The fourth ²S level of Ar¹⁵⁺, by projecting the repulsion

Ar¹⁵⁺ has three electrons around a clamped point nucleus of charge Z = 18. In the continuum, H = Σᵢ(pᵢ²/2 − 18/rᵢ) + Σᵢ<ⱼ 1/rᵢⱼ hartree. The sector ²S has spin 1/2, L = 0 and even parity, with multiplets at E₁ ≤ E₂ ≤ …. Enclose E₄.

Bounds and ranges are rounded outwards (lower ends down, upper ends up), with the blocks' levels rounded down. The shares kept and each step's gap come from the printed numbers.

Without repulsion the orbitals lie at −162/n², and ²S begins with 1s²2s at −364.5; 1s²3s at −342; 1s²4s at −334.125; 1s²5s at −330.48; 1s²6s at −328.5. So E₄ ≥ −330.48. As Z → ∞ the fourth level becomes 1s²5s. The hydrogenic Slater integrals of 1s²5s, in units of Z, are F⁰ = 5/8 for 1s²; F⁰ = 756167/20155392, G⁰ = 0.001177 for 1s5s.

For a projector P on pair functions, Cauchy–Schwarz gives 1/r₁₂ ≥ P(P r₁₂ P)⁻¹P (Bazley). With a single function this replaces ⟨1/r₁₂⟩ by 1/⟨r₁₂⟩. At Z = 18 the three pairs of 1s²5s ²S are:
pair | number | ⟨1/r₁₂⟩ | ⟨r₁₂⟩ | share kept
1s² ¹S | 1 | F⁰ = 11.25 | 0.1215 | 73%
1s5s ³S | 3/2 | F⁰ − G⁰ = 0.6541 | 2.086 | 73%
1s5s ¹S | 1/2 | F⁰ + G⁰ = 0.6965 | 2.085 | 69%
Summed over pairs, that keeps 9.19 of a repulsion of 12.6.

Let P cover all pairs from 1s–5s, so that an electron outside this set feels no repulsion. Lower all omitted orbitals of each l to the first of them, written for instance ≥6s (Fox). This comparison Hamiltonian splits into blocks. The inner block, with all three in the set, has 40 states, starting at −349.809, −330.472, −323.848 and −320.832. The others have infinitely degenerate levels. Here are the lowest few, one for each symmetry of the core, which is named by its largest component:
1s² ¹S + ≥6s: −315.419 − 162/36 ≥ −319.919
1s + ≥2p, ≥2p: −162.000 − 162/4 − 162/4 ≥ −243.000
No such block undercuts −320.832, so E₄ ≥ −320.832.

Next we add hydrogenic shells or compact orbitals r^(l+j) exp(−36r), j = 0, 1, …, whose one-electron levels are also replaced by lower bounds. Compact (1,1) means one s and one p in all. At each step E₄ lies above the lesser of the two block columns, and below full CI in the same orbitals, all verified in interval arithmetic. Gaps are relative to 12.375, the best CI energy's rise above −330.48, and times leave out the integrals and the other moves.
step | added | states | inner block's fourth level | lowest other block | CI | gap | seconds | other moves tried, and their gaps
1 | 1s–5s | 40 | −320.832 | ¹S + ≥6s at −319.919 | −317.734 | 25% | 0.05 | –
2 | compact (1,1) | 76 | −319.042 | ¹S + ≥6s at −318.136 | −317.786 | 10% | 0.02 | 6s: 23%
3 | compact (2,2,1) | 151 | −318.676 | ¹S + ≥6s at −317.783 | −317.838 | 6.8% | 0.02 | 6s: 8.1%
4 | 6s | 212 | −318.624 | ¹S + ≥7s at −316.590 | −318.032 | 4.8% | 0.03 | compact (3,3,2,1): 5.5%; 2p: 6.7%
5 | compact (3,3,2,1) | 400 | −318.495 | ¹S + ≥7s at −316.480 | −318.047 | 3.6% | 0.1 | 7s: 4.4%; 2p: 4.8%
6 | compact (5,4,3,2) | 875 | −318.406 | ¹S + ≥7s at −316.423 | −318.065 | 2.8% | 0.07 | 7s: 3.3%; 2p: 3.6%
7 | compact (7,6,5,4,3) | 2706 | −318.317 | ¹S + ≥7s at −316.359 | −318.080 | 1.9% | 0.3 | 7s: 2.4%; 2p: 2.7%
8 | 7s | 2974 | −318.302 | ¹S + ≥8s at −315.584 | −318.096 | 1.7% | 0.8 | 2p: 1.9%
9 | 8s | 3270 | −318.295 | ¹S + ≥9s at −315.052 | −318.102 | 1.6% | 0.2 | 2p: 1.7%
10 | 9s | 3596 | −318.292 | ¹S + ≥10s at −314.672 | −318.105 | 1.5% | 0.3 | 2p: 1.6%
Thus −318.292 ≤ E₄ ≤ −318.105, from step 10.

These diagnostics are uncertified, and use unrounded values. The last CI state's repulsion of 12.2 comes mainly from the pair symmetries below. The fourth column is the share that the projection misses in each step's own CI state. The last is how far the fourth inner level, whichever state that then is, falls if this symmetry's repulsion is dropped.
symmetry | pairs | repulsion | missed at steps 1–10 | fall
¹S | 1.50 | 11.3 | 24%, 6.7%, 3.7%, 3.4%, 2.4%, 1.9%, 1.3%, 1.3%, 1.3%, 1.3% | 11.3
³S | 1.50 | 0.902 | 29%, 19%, 13%, 5.3%, 3.2%, 1.6%, 0.85%, 0.59%, 0.50%, 0.45% | 0.903
In all 0.15 is missed, 97% of it in ¹S pairs, against a last gap of 0.187. Traces aside, the CI state (in brackets, the inner block's) has 3.000 (3.000) s electrons, and in unscreened orbitals it includes 88.3% (89.9%) 1s²5s, 7.3% (5.8%) 1s²6s, 2.7% (2.3%) 1s²4s and 0.72% (0.53%) 1s²7s.

The ²S continuum starts at the lowest ¹S level of Ar¹⁶⁺, which a separate calculation puts in [−312.91, −312.90]. So E₄ is bound by 5.19 to 5.40 hartree (141.2 to 147.0 eV). Step 10's other eigenvalues put E₁ in [−346.667, −346.496], E₂ in [−327.745, −327.570] and E₃ in [−321.259, −321.080]. With the inner block's next level in place of its fourth, the lower bound on E₅ first clears −318.105 at step 3, with −317.783, and reaches −316.691 at step 10, which proves E₅ − E₄ ≥ 1.414.

Beyond first order, Δ = E₄ + (51/50)Z² − 0.69886Z lies in [−0.392, −0.204]. Projection and CI at other charges give:
Si¹¹⁺, Z = 14 (1s–9s + 25 compact): E₄ in [−190.485, −190.343], Δ in [−0.350, −0.207]
Fe²³⁺, Z = 26 (1s–9s + 25 compact): E₄ in [−671.822, −671.551], Δ in [−0.473, −0.201]